Casimir inequalities for a spin-(½, ½, 3/2, ½) Heisenberg strip with four sites, one triangle and one pendant spin per cell

Each cell n ∈ ℤ has spins aₙ, bₙ, cₙ and dₙ of lengths ½, ½, 3/2 and ½ (ħ = 1), and

H = Σₙ [aₙ·bₙ + aₙ·dₙ + dₙ·aₙ₊₁ + 2 (aₙ·aₙ₊₁ + bₙ·cₙ)].

Bound the ground-state energy per cell, e, in exact rationals by adding angular momenta.

Bounds and percentage ranges are rounded outwards (lower ends down, upper ends up). The gap and percentages come from the printed bounds.

Averaged over n, let x = ⟨aₙ·bₙ⟩, y = ⟨aₙ·dₙ + dₙ·aₙ₊₁⟩/2, z = ⟨aₙ·aₙ₊₁⟩ and u = ⟨bₙ·cₙ⟩, so that e = x + 2y + 2z + 2u. A block here is two groups of spins, with one coupling inside each and one between them. The pairs in a group of total length A add up to [A(A + 1) − Σs(s + 1)]/2, and groups of lengths A ≥ B have a scalar product in [−B(A + 1), AB]. A block's lowest level, averaged over its images under the lattice's symmetries, is a linear inequality on the means, and a linear program combines these.

Single bonds give x ≥ −3/4, y ≥ −3/4, z ≥ −3/4 and u ≥ −5/4, so e ≥ −3/4 − 3/2 − 3/2 − 5/2 = −25/4 = −6.25.

Blocks of three spins:
- b₁·(a₁ + c₁) ≥ −½×(2 + 1), so x + u ≥ −3/2 (the last optimum had −2).
- (a₁ + d₁ + a₂)² ≥ 3/4 (spin ½ or more) puts its three pairs' sum at or above (3/4 − 3×3/4)/2, so 2y + z ≥ −3/4 (was −9/4).
- a₂·(a₁ + a₃) ≥ −½×(1 + 1), so z ≥ −1/2 (was −3/4).
Then e = (x + u) + (2y + z) + z + u ≥ −3/2 − 3/4 − 1/2 − 5/4 = −4. An optimal point is x = −1/4, y = −1/8, z = −1/2, u = −5/4. Such blocks of four, five or six gain nothing in x, y, z and u alone.

Bring in the uncoupled p = ⟨aₙ·dₙ₊₁ + dₙ·aₙ₊₂⟩/2 and q = ⟨aₙ·aₙ₊₂⟩, which must cancel in the end:
- With a₁ + d₁ + a₃ of length ½ or 3/2, 3 a₂·(a₁ + d₁ + a₃) + a₁·d₁ + a₁·a₃ + d₁·a₃ is at least −9/4 − 3/4 = −3 or −15/4 + 3/4 = −3, so 4y + 6z + p + q ≥ −3.
- With a₁ + d₁ of length 0 or 1, −2 a₃·(a₁ + d₁) + a₁·d₁ is at least 0 − 3/4 = −3/4 or −1 + 1/4 = −3/4, so y − 2p − 2q ≥ −3/4.
Then e = (x + u) + (2/5)(2y + z) + (4/15)(4y + 6z + p + q) + (2/15)(y − 2p − 2q) + u ≥ −3/2 − 3/10 − 4/5 − 1/10 − 5/4 = −79/20 = −3.95. An optimal point is x = −1/4, y = −3/20, z = −9/20, u = −5/4, p = 1/20, q = 1/4.

All two-group blocks of up to six among nine consecutive spins (ordered a₁, b₁, c₁, d₁, a₂, …), with 23 unknowns, give e ≥ −3.9396 from 19 inequalities, a separate certificate that is not printed. The uncoupled p and q were picked with hindsight, by trying subsets of the means in this program's certificate.

From above, take products of blocks in which two groups at full length are coupled to their least total spin. The projection theorem gives the moments, and a bond between blocks has their product. Periods of 1 and 2 cells were searched.
- Single spins, repeated every two cells: point a₁, c₁, b₂, d₂ up and b₁, d₁, a₂, c₂ down. Then x = −1/4, y = (2×1/4 − 2×1/4)/4 = 0, z = −1/4 and u = −3/4, so e ≤ −9/4 = −2.25.
- Pairs, repeated every cell: couple c₁ with b₁ to total spin 1, pointing up, so that ⟨b₁·c₁⟩ = −5/4, ⟨cᶻ₁⟩ = 5/4 and ⟨bᶻ₁⟩ = −1/4; couple d₁ with a₂ to a singlet, so that ⟨d₁·a₂⟩ = −3/4. Then x = 0, y = (−3/4 + 0)/2 = −3/8, z = 0 and u = −5/4, so e ≤ −13/4 = −3.25.
- Up to five spins, repeated every two cells: couple c₁ with b₁ to total spin 1, pointing up, so that ⟨b₁·c₁⟩ = −5/4, ⟨cᶻ₁⟩ = 5/4 and ⟨bᶻ₁⟩ = −1/4; likewise c₂ with b₂, pointing up; couple d₁ + a₃ (spin 1) with a₂ + d₂ (spin 1) to a singlet, so that, for example, ⟨d₁·a₂⟩ = −1/2. Then x = 0, y = (−2×1/2 + 0 + 1/4)/4 = −3/16, z = (0 − 1/2)/2 = −1/4 and u = −5/4, so e ≤ −27/8 = −3.375.

Numerically, locally translation-invariant density matrices on 9 spins certify e ≥ −3.679 (0.8 s for the best cluster tried), and a matrix-product state of bond dimension 32 certifies e ≤ −3.582 (2 s). The gap between the rational bounds −3.9396 (from all two-group blocks) and −27/8 is 0.565, about 16% of |e| ≈ 3.582. By the numerical bounds, the rational lower bound's own error is 46 to 64% of that gap.

The matrix-product state has x = −0.163, y = −0.113, z = −0.360, u = −1.237, p = −0.005 and q = 0.153 (uncertified). Its excess over −79/20, which includes its own error, is the sum of each inequality's slack times its multiplier:

inequality | slack | multiplier | product
x + u ≥ −3/2 | 0.100 | 1 | 0.100
2y + z ≥ −3/4 | 0.164 | 2/5 | 0.066
4y + 6z + p + q ≥ −3 | 0.536 | 4/15 | 0.143
y − 2p − 2q ≥ −3/4 | 0.341 | 2/15 | 0.045
u ≥ −5/4 | 0.013 | 1 | 0.013

These products, from the rounded means, add up to 0.367.

With coupling J on the z and u bonds, e = x + 2y + Jz + Ju. Keep to coupled pairs. Other blocks then matter too:
- a₂·(d₁ + b₂ + d₂) ≥ −½×(3/2 + 1), so x + 2y ≥ −5/4.

J | optimal x, y, z, u | e ≥
0 to 1 | −3/4, −1/4, −1/4, −3/4 | −5/4 − J
1 to 4 | −1/4, −1/8, −1/2, −5/4 | −1/2 − (7/4)J